Zero-range trimers of two identical ⁴¹K bosons and one ⁷Li atom

Two identical ⁴¹K bosons and one ⁷Li atom are at rest in the continuum, with orbital angular momentum L = 0. Units are such that ħ²/2m = 7/41 and 1. The ⁴¹K–⁷Li and ⁴¹K–⁴¹K pairs have zero-range s-wave forces, which act only while the third particle's wave number q is below Λ = 1. The scattering length is a₁ = −50, −100, −1000, ∞, 1000, 100 or 10 for the first, with a₂ = 30. Enclose the trimers' energies E = −B.

Bounds and ranges are rounded outwards (lower ends down, upper ends up), with λ and each entry of Schur's maximum rounded up. Percentage excesses come from the printed bounds.

Counting levels. Below the dimer threshold, the number of levels under −B equals the number of eigenvalues above 1 of the Skorniakov–Ter-Martirosian kernel K(q, q′) on 0 < q < Λ (Birman–Schwinger). With k = ħ²/2m, a pair ij and its spectator l have kinetic energy κp² + νq², where κ = kᵢ + kⱼ and ν = kₗ + kᵢkⱼ/κ, and d(q) is the pair's inverse scattering amplitude. Passing a particle k from a pair κ to a pair κ′ contributes w/(π sin φ) times the Legendre function Q₀(z) = artanh(1/z), where sin φ = k/√(κκ′) and w counts the exchanges:
⁴¹K–⁷Li has κ = 48/41 and ν ≈ 0.3166, so d₁(q) = √(0.2704q² + (41/48)B) − 1/a₁;
⁴¹K–⁴¹K has κ = 14/41 and ν = 89/82, so d₂(q) = √((89/28)q² + (41/14)B) − 1/a₂;
w = 1 and sin φ ≈ 0.8542 give K₁₁ ≈ 0.3727 Q₀[((48/41)q² + (48/41)q′² + B)/(2qq′)]/√(d₁(q) d₁(q′));
w = √2 and sin φ ≈ 0.2700 give K₁₂ ≈ 1.667 Q₀[((14/41)q² + (48/41)q′² + B)/((14/41)qq′)]/√(d₁(q) d₂(q′)).
K is symmetric, and its other blocks vanish. These decimals are rounded, and everything is calculated from the unrounded κ, ν and sin φ.

Scale invariance. At B = 1/a = 0 and without the cut-off, each block multiplies q^(is − 1/2) by 2w sinh(φs)/[s sin 2φ cosh(πs/2)], with q measured in units of √κ. At s = 0 these form the matrix [2.3053, 1.4872; 1.4872, 0], whose top eigenvalue is at most λ = 3.035. It falls to 1 at s₀ ∈ [1.24791, 1.24792], so when every a is infinite there is an Efimov tower, with energy ratios tending to exp(2π/s₀) ≈ 153.7. Since Q₀ is positive and falls as B grows, Schur's test rules out levels below −B if d(q) ≥ λq√(ν/κ) for all q < Λ. Take a₁ = −50, where the threshold is at B ≈ 0.0003794. The worst q is Λ, so B ≤ max of κ(λΛ√(ν/κ) + 1/a)² − νΛ², that is of 2.53 and 9.04.

Sharper tests. A trace of K² or K⁴ below 1 also excludes levels. For two-sided bounds, K is interpolated at n Gauss points on each of about 8 panels (more at shallower depths). Analyticity bounds the error in the Hilbert–Schmidt norm by a δ ∝ 3⁻ⁿ, and no eigenvalue moves by more. For the lowest level:
test | B ≥ | B ≤ | its excess over the best lower bound | time
Schur's test | – | 9.04 | 22004% | <0.01 s
tr K² < 1 | – | 0.0474 | 16% | 0.1 s
tr K⁴ < 1 | – | 0.041071 | 0.42% | 0.1 s
n = 7, δ ≈ 0.058 | 0.031 | 0.053 | 30% | 0.1 s
n = 10, δ ≈ 0.0022 | 0.0405 | 0.0413 | 0.98% | 0.1 s
n = 14, δ ≈ 2.7×10⁻⁵ | 0.040892 | 0.040903 | 0.014% | 0.2 s
n = 19, δ ≈ 1.1×10⁻⁷ | 0.04089732 | 0.04089744 | 0.00029% | 0.3 s
At that level K's largest eigenvalues in size are about 1.000, −0.248, 0.185, 0.045 and −0.027; all but the 1 are slack in the traces. The leading eigenvector is 80% ⁴¹K–⁷Li and 20% ⁴¹K–⁴¹K. As the depth below threshold shrinks, the three highest eigenvalues rise (uncertified; the trace runs over all, unrounded):
depth | first | second | third | tr K²
4 | 0.0316 | 0.00018 | 1.9×10⁻⁶ | 0.001044
0.4 | 0.3256 | 0.0201 | 0.00205 | 0.1125
0.04 | 1.004 | 0.1863 | 0.0450 | 1.107
0.004 | 1.549 | 0.4872 | 0.1642 | 2.848
0.0004 | 1.817 | 0.7349 | 0.2915 | 4.274
4×10⁻⁶ | 1.939 | 0.8858 | 0.3741 | 5.243
4×10⁻⁸ | 1.950 | 0.9009 | 0.3815 | 5.353

The spectrum, with n = 19 (14 for the last column) and up to five levels. Depths are measured from the threshold.
a₁ | threshold B | depths of the levels | any other is shallower than
−50 | 0.0003794 | [0.04051, 0.04052] | 4×10⁻⁸
−100 | 0.0003794 | [0.04379, 0.04380] | 4×10⁻⁸
−1000 | 0.0003794 | [0.04685, 0.04686]; [7.780×10⁻⁵, 7.782×10⁻⁵] | 4×10⁻⁸
∞ | 0.0003794 | [0.04720, 0.04721]; [9.807×10⁻⁵, 9.808×10⁻⁵] | 4×10⁻⁸
1000 | 0.0003794 | [0.04755, 0.04756]; [0.0001205, 0.0001206] | 4×10⁻⁸
100 | 0.0003794 | [0.05075, 0.05076]; [0.0004174, 0.0004175] | 4×10⁻⁸
10 | 0.01171 | [0.07785, 0.07786]; [0.001053, 0.001054] | 1×10⁻⁶